Spin-polarized electrons in a Landau level at ν = 3/5 with V₁, V₃ and V₅ repulsion: bounds in the thermodynamic limit

Spin-polarized electrons are restricted to a Landau level of the infinite plane, at filling ν = 3/5. Pairs of relative angular momentum m have the energies V₁ = 1, V₃ = 0.5 and V₅ = 0.5, and the others none. The magnetic length is 1. Bound e, the least energy per particle of a translation-invariant state.

Bounds are rounded outwards (lower ones down, upper ones up). Gaps come from the printed numbers.

Uniform Hartree–Fock has e₀ = 2ν Σ V_m = 2.4. Fourier components b_G of the local filling add Σ b_G² U(G)/(2ν), where U = 4 Σ V_m L_m(G²) exp(−G²/2) = (8 − 20 G² + 13 G⁴ − (11/3) G⁶ + (5/12) G⁸ − (1/60) G¹⁰) exp(−G²/2). These periodic states (the crystals are triangular), averaged over translations, bound e from above. Each shows its first shells with |b_G| > 0.002, with U at the unrounded G, and r collects the other shells and the rounding.
Stripes of wave number 1.15, G ≈ 1.15, 2.30, 3.45: e₀ + (5/6)·[2·0.303²·(−1.542) + 2·0.094²·(−1.388) + 2·0.062²·(−0.494) + r] ≤ 2.138, with r ≈ −0.004.
Hole crystal, G ≈ 1.70, 2.95, 3.41: e₀ + (5/6)·[6·0.193²·(−0.949) + 6·0.048²·(−0.517) + 6·0.018²·(−0.468) + r] ≤ 2.217, with r ≈ −0.0005.
Two-hole bubbles, G ≈ 1.20, 2.09, 2.41: e₀ + (5/6)·[6·0.177²·(−1.506) + 6·0.012²·(−1.317) + 6·0.042²·(−1.318) + r] ≤ 2.136, with r ≈ −0.019.
Three-hole bubbles, G ≈ 0.98, 1.70, 1.97: e₀ + (5/6)·[6·0.174²·(−1.326) + 6·0.019²·(−0.949) + 6·0.047²·(−1.188) + r] ≤ 2.159, with r ≈ −0.031.

The pair projector on m has the Fourier transform 4π L_m(q²) exp(−q²/2), with Laguerre's L_m. A positive-definite interaction costs at least its Hartree energy less its self-energy, which for that projector is ν − (−1)^m per particle. Pairs with even m don't occur, so their energies can be changed freely, and the others can be lowered. So use any pair energies w_m with w_m ≤ V_m for odd m and P(x) = Σ w_m L_m(x) ≥ 0 for x = q² ≥ 0. As hole pairs can't be negative, the number of pairs per particle at each odd m is also at least 2(2ν − 1)/ν = 2/3. Then e ≥ 4/3 − (2/5) Σ_even w_m + (14/15) Σ_odd w_m.
With w₀, …, w₄ = 1.85, 1, 0.715, 0.372, 0.186, Σ w_m L_m(x) = 4.123 − 4.29 x + 2.947 x²/2! − 1.116 x³/3! + 0.186 x⁴/4!. An exact root count shows P ≥ 0, with local minima of 0.00022 at q ≈ 1.55 and 0.00022 at q ≈ 3.10. So e ≥ 4/3 + (−2/5)·2.751 + (14/15)·1.372 ≥ 1.513.
With w₀, …, w₆ = 1.613, 1, 0.78, 0.5, 0.37, 0.211, 0.105, Σ w_m L_m(x) = 4.579 − 7.225 x + 8.185 x²/2! − 6.19 x³/3! + 3 x⁴/4! − 0.841 x⁵/5! + 0.105 x⁶/6!. An exact root count shows P ≥ 0, with local minima of 0.00088 at q ≈ 1.33, 0.0044 at q ≈ 2.51 and 0.84 at q ≈ 3.99. So e ≥ 4/3 + (−2/5)·2.868 + (14/15)·1.711 ≥ 1.783.

The table gives the best such bound, with w_m to six places, as more m are used, so its rows are separate certificates that can beat the more coarsely rounded working above. It also describes the dual optimum (uncertified): the rings where P = 0, which carry all its structure factor, and its pairs per particle in each channel, which would be 6/5 without correlations.
m ≤ | e ≥ | gap | first rings, q | pairs, m = 1, 3, … | time
0 | 1.333 | 304% | – | – | 7 ms
2 | 1.333 | 304% | – | – | 0.1 s
4 | 1.513 | 236% | 1.55, 3.10 | 0.85, 0.67 | 0.6 s
6 | 1.784 | 133% | 1.33, 2.51, 3.99 | 0.95, 1.01, 0.67 | 0.3 s
8 | 1.784 | 133% | 1.33, 2.51, 3.99 | 0.95, 1.01, 0.67, 2.94 | 0.5 s
12 | 1.795 | 129% | 1.34, 2.45, 3.31 | 0.92, 1.09, 0.67, 2.74 | 0.4 s
20 | 1.807 | 125% | 1.29, 2.38, 2.63 | 0.96, 1.03, 0.67, 2.55 | 0.5 s
32 | 1.808 | 124% | 1.29, 2.35, 2.59 | 0.97, 1.02, 0.67, 2.55 | 1 s
So 1.808 ≤ e ≤ 2.136, with the lower bound from the row m ≤ 32, whose own certificate isn't printed. Gaps are shares of e₀ − 2.136 = 0.264, and include the trial state's error.

Other fillings, with m ≤ 20:
ν | e ≥ | e ≤ | best state tried
1/6 | 0.000 | 0.085 | electron crystal
1/4 | 0.052 | 0.521 | electron crystal
1/3 | 0.417 | 0.884 | two-electron bubbles
2/5 | 0.711 | 1.204 | two-electron bubbles
1/2 | 1.156 | 1.662 | three-electron bubbles